C–H stretches of bromoallene with 4 quanta

In bromoallene (SMILES C=C=CBr), take 2 C–H bonds that share their C atom, namely those of the CH₂ group, and no other motion. With Δrᵢ a bond's extension and Morse parameters a = 1.93 Å⁻¹, let xᵢ = aᵢΔrᵢ ∈ ℝ, pᵢ = −i∂/∂xᵢ and yᵢ = 1 − exp(−xᵢ). Masses, angles and B3LYP/def2-SVP force constants, rounded, give in cm⁻¹

H = 67.5(p₁² + p₂²) − 4.8p₁p₂ + 37200(y₁² + y₂²) + 390y₁y₂.

With eigenvalues E₀ ≤ E₁ ≤ … counted by multiplicity, enclose the cluster E₁₀ to E₁₄, in which the bonds share 4 quanta. All claims are about this model, not about experiment.

Bounds, including derived ones and the highest Ritz value, are rounded outwards (lower ones down, upper ones up), and the fraction paid for each cross term is rounded up. Percentages come from the printed numbers.

Uncoupled, the Morse levels are 3169.227(v + ½) − 67.5(v + ½)². In products of those states the cluster's diagonal energies are 14464.0 for |40⟩, |04⟩; 14871.1 for |31⟩, |13⟩; 15006.8 for |22⟩. Moving one quantum gives elements such as ⟨40|H|31⟩ = −80.6 and ⟨31|H|22⟩ = −99.1; for harmonic bonds 1 and 2 with a single quantum it would be −2.4·23.48 + 195/23.48 = −48.0, where 23.48 is √(37200/67.5). The eigenvalues of this block are the usual local-mode estimate, and are not bounds.

To count levels, pay for each cross term out of its two squares (2|ab| ≤ a² + b²). That leaves 0.964 of the pᵢ² terms and 0.994 of the yᵢ² terms, so H is at least a sum of Morse oscillators with levels 3102.309(v + ½) − 65.07(v + ½)². It gives E₁₀ ≥ 14177.6, which is 266 too low. But it has just 15 states with at most 4 quanta, and the lowest of the others, |05⟩, proves E₁₅ ≥ 16629.2.

That is 1532 above the highest Ritz value in those 15 products, 15097.50, so Temple's inequality, with that Ritz vector's variance, gives E₁₄ ≥ 15079.31. For the other levels it would divide by spacings inside the cluster. Lehmann's method needs only the outer gap: if (H − λ)(H − 16629.2) is negative on a j-dimensional space, then E_(15−j) > λ. The table gives the distance between Lehmann's and Ritz's bounds before rounding (but with their floating-point margins), for three levels and for the widest in the cluster, which is also given relative to the cluster's spread of 649.

quanta in the basis | functions | E₀ | E₁₀ | E₁₄ | widest | widest/spread | time
≤ 4 | 15 | 0.00016 | 8.2 | 18 | 18 | 2.8% | 30 ms
≤ 6 | 28 | 2.9×10⁻⁶ | 1.7 | 1.3 | 3.9 | 0.60% | 30 ms
≤ 8 | 45 | 4.7×10⁻⁷ | 0.050 | 0.041 | 0.081 | 0.012% | 40 ms
≤ 10 | 66 | 4.8×10⁻⁷ | 0.0023 | 0.0018 | 0.0026 | 0.00040% | 40 ms

The best enclosures are 3135.01212 ≤ E₀ ≤ 3135.01213 and the following. The last column is the Ritz state's weight on products with all quanta in one bond, uncertified.

level | enclosure | block's eigenvalue | which is | weight
E₁₀ | [14443.4640, 14443.4665] | 14446.23 | too high | 0.95
E₁₁ | [14446.0451, 14446.0476] | 14448.89 | too high | 0.97
E₁₂ | [14791.3189, 14791.3216] | 14794.80 | too high | 0.04
E₁₃ | [14888.2698, 14888.2725] | 14891.65 | too high | 0.03
E₁₄ | [15092.3747, 15092.3766] | 15095.39 | too high | 0.004

The same calculation encloses the lower clusters. The lowest 2 levels of a cluster span [90.009, 90.010] with 1 quantum, [45.825, 45.826] with 2, [13.882, 13.883] with 3 and [2.5786, 2.5836] with 4. So for these C–H bonds the span provably shrinks from 1 to 4 quanta.

Gaps and ratios use the printed bounds unless stated. Intermediate decimals and uncertified values are each rounded from full precision.